Completing the square for HeH₄⁵⁺ as a trigonal umbrella

Nucleus 1 (charge 2) is at (0,0,0); nuclei 2–4 (charge 1) are at height z = −0.5, 0.6 from the z axis, at azimuths 0°, 120° and 240°; nucleus 5 (charge 1) is at (0,0,1.2). They are held fixed. An electron in ℝ³, at distances r₁, …, r₅ from them, has H = −½Δ − 2/r₁ − 1/r₂ − 1/r₃ − 1/r₄ − 1/r₅ in atomic units. We bound its ground energy E from below by an inequality that holds point by point.

Bounds are rounded outwards (lower ones down, upper ones up), and the proved floor on W also leaves a small margin. Gaps, and the percentages of them closed, come from the printed numbers.

For any real vector field F, ‖∇ψ + Fψ‖² ≥ 0 shows that E is at least the infimum of W = V + ½div F − ½|F|², V being H's potential. With unit vectors uᵢ pointing away from the nuclei, div uᵢ = 2/rᵢ. So F = 2u₁ + u₂ + u₃ + u₄ + u₅ cancels V exactly, but reaches |F| = 6 far away and proves only E ≥ −18.

The point group C₃v makes the sites within {2–4} equivalent. The distances are
site | to 1 | to 2 | to 3 | to 4 | to 5
1 | 0 | 0.781 | 0.781 | 0.781 | 1.2
2 | 0.781 | 0 | 1.04 | 1.04 | 1.80
5 | 1.2 | 1.80 | 1.80 | 1.80 | 0

Keep those cusps but let F = Σ fᵢuᵢ weaken with tᵢ = rᵢ/(rᵢ + 1). Then V + ½div F = Σ [(fᵢ − Zᵢ)/rᵢ + ½uᵢ·∇fᵢ], Zᵢ being the charges. Tuning the coefficients, and then searching among round ones nearby, gives
f₁ = 2 − 2.3t₁ + 2.2t₁² + 5.1t₁(t₂+t₃+t₄) + 0.8t₁t₅,
f₂ = 1 − 2.4t₂ − 4.4t₂² + 2t₂t₁ − 0.2t₂(t₃+t₄) + 1.3t₂t₅,
f₅ = 1 − 1.4t₅ − 3.7t₅² + t₅t₁ − t₅(t₂+t₃+t₄),
and the others by symmetry. Far away every t is 1, so Σ fᵢ = 18 + 3×(−2.9) + (−6.1) = 3.2 and W = −5.12. At some nearer points, in floating point, with W from the two rounded columns before it:
point | all tᵢ | all fᵢ | V + ½div F | ½F² | W
centroid | 0.06 0.43 0.43 0.43 0.56 | 2.27 −0.54 −0.54 −0.54 −1.61 | −5.374 | 1.307 | −6.681
midway 1–2 | 0.28 0.28 0.45 0.45 0.60 | 3.37 0.30 −0.46 −0.46 −1.70 | −5.182 | 1.075 | −6.257
midway 2–3 | 0.37 0.34 0.34 0.47 0.63 | 3.81 0.14 0.14 −0.45 −1.87 | −4.846 | 1.723 | −6.569
midway 1–5 | 0.38 0.56 0.56 0.56 0.38 | 4.75 −1.13 −1.13 −1.13 −0.53 | −3.781 | 2.648 | −6.429
midway 2–5 | 0.32 0.47 0.54 0.54 0.47 | 4.11 −0.64 −1.00 −1.00 −1.08 | −3.388 | 3.262 | −6.650
At a nucleus W stays finite, but can depend on the direction of approach: −6.69 ± 0.04 at 1, −5.52 ± 0.90 at 2 and −6.20 ± 0.20 at 5. The lowest value that a search finds is −6.758, at the distances 0.48, 1.2, 0.78, 0.78, 1.2 from the nuclei. Points prove nothing between them, so interval arithmetic covers space, up to symmetry, with about 400000 boxes, and proves W ≥ −6.77 in all of them and beyond. Hence E ≥ −6.77.

W is concave in the coefficients, so tuning them is a convex problem. The proved floors below come from unrounded coefficients, tuned with a penalty on their size and a margin far away to spare boxes; the last column is the optimum without those, on sample points and uncertified. If ten million boxes give no proof, the penalty is raised, and the table counts only the last try. Gaps are measured from the top of −6.5202 ≤ E ≤ −6.5163, which 16 Sturmian shells give in 1.9 s.
terms in fᵢ | coefficients | E ≥ | gap/(−E) | boxes | time | optimum
tᵢ | 3 | −9.31 | 43% | 2000 | 0.3 s | −9.28
up to tᵢ² | 6 | −7.89 | 21% | 30000 | 0.5 s | −7.86
up to tᵢ⁴ | 12 | −7.31 | 12% | 30000 | 0.8 s | −7.28
up to tᵢ², tᵢtⱼ | 13 | −6.66 | 2.2% | 1000000 | 7.3 s | −6.64
up to tᵢ³, tᵢtⱼ | 16 | −6.63 | 1.7% | 1000000 | 8.9 s | −6.62
up to tᵢ⁴, tᵢtⱼ, tᵢ²tⱼ, tᵢtⱼ² | 33 | −6.556 | 0.61% | 3000000 | 20 s | −6.532

From the optimum −7.86, two more powers of tᵢ close 43% of the gap, and the products tᵢtⱼ instead close 91%. Leaving out one product and its symmetric partners lowers the optimum −6.64 to −6.89 for t₁t₂ (0.781 apart), −6.74 for t₁t₅ (1.2 apart), −6.74 for t₂t₃ (1.04 apart) and −6.72 for t₂t₅ (1.80 apart).